Whole electrons as constraints: NSO⁻ as the N–S bond stretches, (4e, 4o)

The model geometry is Cs, with these bond lengths in Å: N–S 1.49; S–O 1.52. Angle: O–S–N 123°. From there N–S is set to r = 1.49, 2.2, 2.5 and 3 Å, the pieces moving rigidly. At each point H is the Coulomb Hamiltonian of 4 electrons in the 4 active orbitals of a ¹A′ CASSCF/cc-pVDZ solution, with 14 inner orbitals (12 a′, 2 a″) kept full. This finite model is defined by its integrals in double precision, and its lower bounds say nothing about the continuum.

The active orbitals are rotated to diagonalize their Löwdin population on one side of the bond, A (N), assigned to A if that exceeds ½, and made natural within each side. At 3 Å, A has orbitals 1 and 2 of these (Cs labels):
1 (a″): N 2pπ
2 (a′): N 2p
3 (a′): in-plane π*(S–O); S 3p 76%, O 2p 20%
4 (a″): π*(S–O); S 3p 59%, O 2p 40%

E(r) is H's lowest singlet eigenvalue, in millihartree (mEh) from −526.811 hartree, and the stretching energy is E(3 Å) − E(1.49 Å). Do the density-matrix lower bounds share out fractions of an electron, and what does it buy to forbid that?

Energy bounds are rounded outwards (lower ones down, upper ones up). The gaps and percentages that follow come from the printed numbers.

⟨H⟩ is linear in the one- and two-electron density matrices (the moments), so its minimum under conditions that every state obeys is a lower bound, here certified in interval arithmetic. The minimizing moments are called the optimum. With annihilators a, occupations n = a†a and their total N, ⟨B†B⟩ ≥ 0 for any linear combination B of monomials aa (D), a†a† (Q) or a†a (G). For aaa (T1) or a†aa (T2), the three-electron terms cancel in ⟨B†B + BB†⟩ ≥ 0. The moments are spin-invariant, and obey the sum rules ⟨X(N − 4)⟩ = ⟨XS_z⟩ = 0 for X = 1 or a†a.

A count K, meaning a sum of occupations with integer coefficients, has integer eigenvalues, so ⟨(K − j)(K − j − 1)⟩ ≥ 0 for every whole j. This cut is linear in the moments. It says that if ⟨K⟩ has the fractional part f, then K's variance is at least f(1 − f), where G only asks for 0.

Full CI gives a numerically exact trial state Ψ, and a stretching energy of 177.808 mEh. Each lower bound below is followed by its gap to the trial energy, as a share of that. N_A counts the active electrons on A, and is listed by its mean and variance (rounded and uncertified). A ! marks a variance that no state could have.
r | E ≤ | N_A in Ψ | E ≥ by DQG | its N_A | E ≥ by DQG+T1+T2 | its N_A
1.49 Å | 0.182 | 2.304, 0.516 | −2.11 (1.3%) | 2.303, 0.493 | −0.042 (0.13%) | 2.304, 0.513
2.2 Å | 110.00 | 1.775, 0.303 | 99.70 (5.8%) | 1.754, 0.242 | 107.32 (1.5%) | 1.763, 0.277
2.5 Å | 144.32 | 1.761, 0.234 | 131.00 (7.5%) | 1.703, 0.164 ! | 139.24 (2.9%) | 1.723, 0.181 !
3 Å | 177.99 | 1.864, 0.128 | 159.99 (10%) | 1.716, 0.069 ! | 164.70 (7.5%) | 1.727, 0.061 !
So at 3 Å, DQG and DQG+T1+T2 share the charge between the sides as no state or mixture of states could.

At 3 Å, Ψ has the leading weights |1111⟩ 0.852, |1021⟩ 0.135, |0112⟩ 0.0060, |1201⟩ 0.0047 (digits are occupations), and the mean occupations 0.99, 0.87, 1.13, 1.01. The DQG optimum has 0.91, 0.80, 1.20, 1.09. A search over coefficients 0 and ±1 now adds, one at a time, cuts that are violated by over 0.001 (n with no arrow counts both spins). Each line describes the optimum under the cuts above it, only the first few are shown, and a sum marked ≈ was taken before rounding.

From DQG, where E ≥ 159.99:
K = N_A = n₁ + n₂ has the mean 0.915 + 0.801 ≈ 1.716 and, from its terms' variances and covariances, the variance 0.079 + 0.161 + 2(−0.086) ≈ 0.069, below 0.716×0.284 = 0.203 (in Ψ, 1.864 and 0.128). Imposing ⟨(K − 1)(K − 2)⟩ ≥ 0 gives E ≥ 171.59, with 64% of the gap closed.

From DQG+T1+T2, where E ≥ 164.70:
K = N_A = n₁ + n₂ has the mean 1.727 and the variance 0.061, below 0.727×0.273 = 0.198 (in Ψ, 1.864 and 0.128). Imposing ⟨(K − 1)(K − 2)⟩ ≥ 0 gives E ≥ 174.83, with 76% of the gap closed.

The lower bounds after a few rounds of such cuts, with the share of each gap that the cut for N_A alone closes, and that all of them close (– if the search found none violated by over 0.001, or there was no gap):
r | DQG and cuts | N_A alone | all cuts | DQG+T1+T2 and cuts | N_A alone | all cuts
1.49 Å | −2.11 (1.3%) | – | – | −0.042 (0.13%) | – | –
2.2 Å | 99.70 (5.8%) | – | – | 107.32 (1.5%) | – | –
2.5 Å | 132.39 (6.7%) | 10% (E ≥ 132.39) | 10% | 139.42 (2.8%) | 3.5% (E ≥ 139.42) | 3.5%
3 Å | 171.59 (3.6%) | 64% (E ≥ 171.59) | 64% | 174.83 (1.8%) | 76% (E ≥ 174.83) | 76%

At 3 Å, DQG with cuts (0.1 s, the whole search included) is tighter than DQG+T1+T2 without (0.09 s). In this orbital space the stretching energy is at least 159.99 − 0.182 = 159.808 mEh by DQG, and at least 174.83 − 0.182 = 174.648 by DQG+T1+T2 and cuts.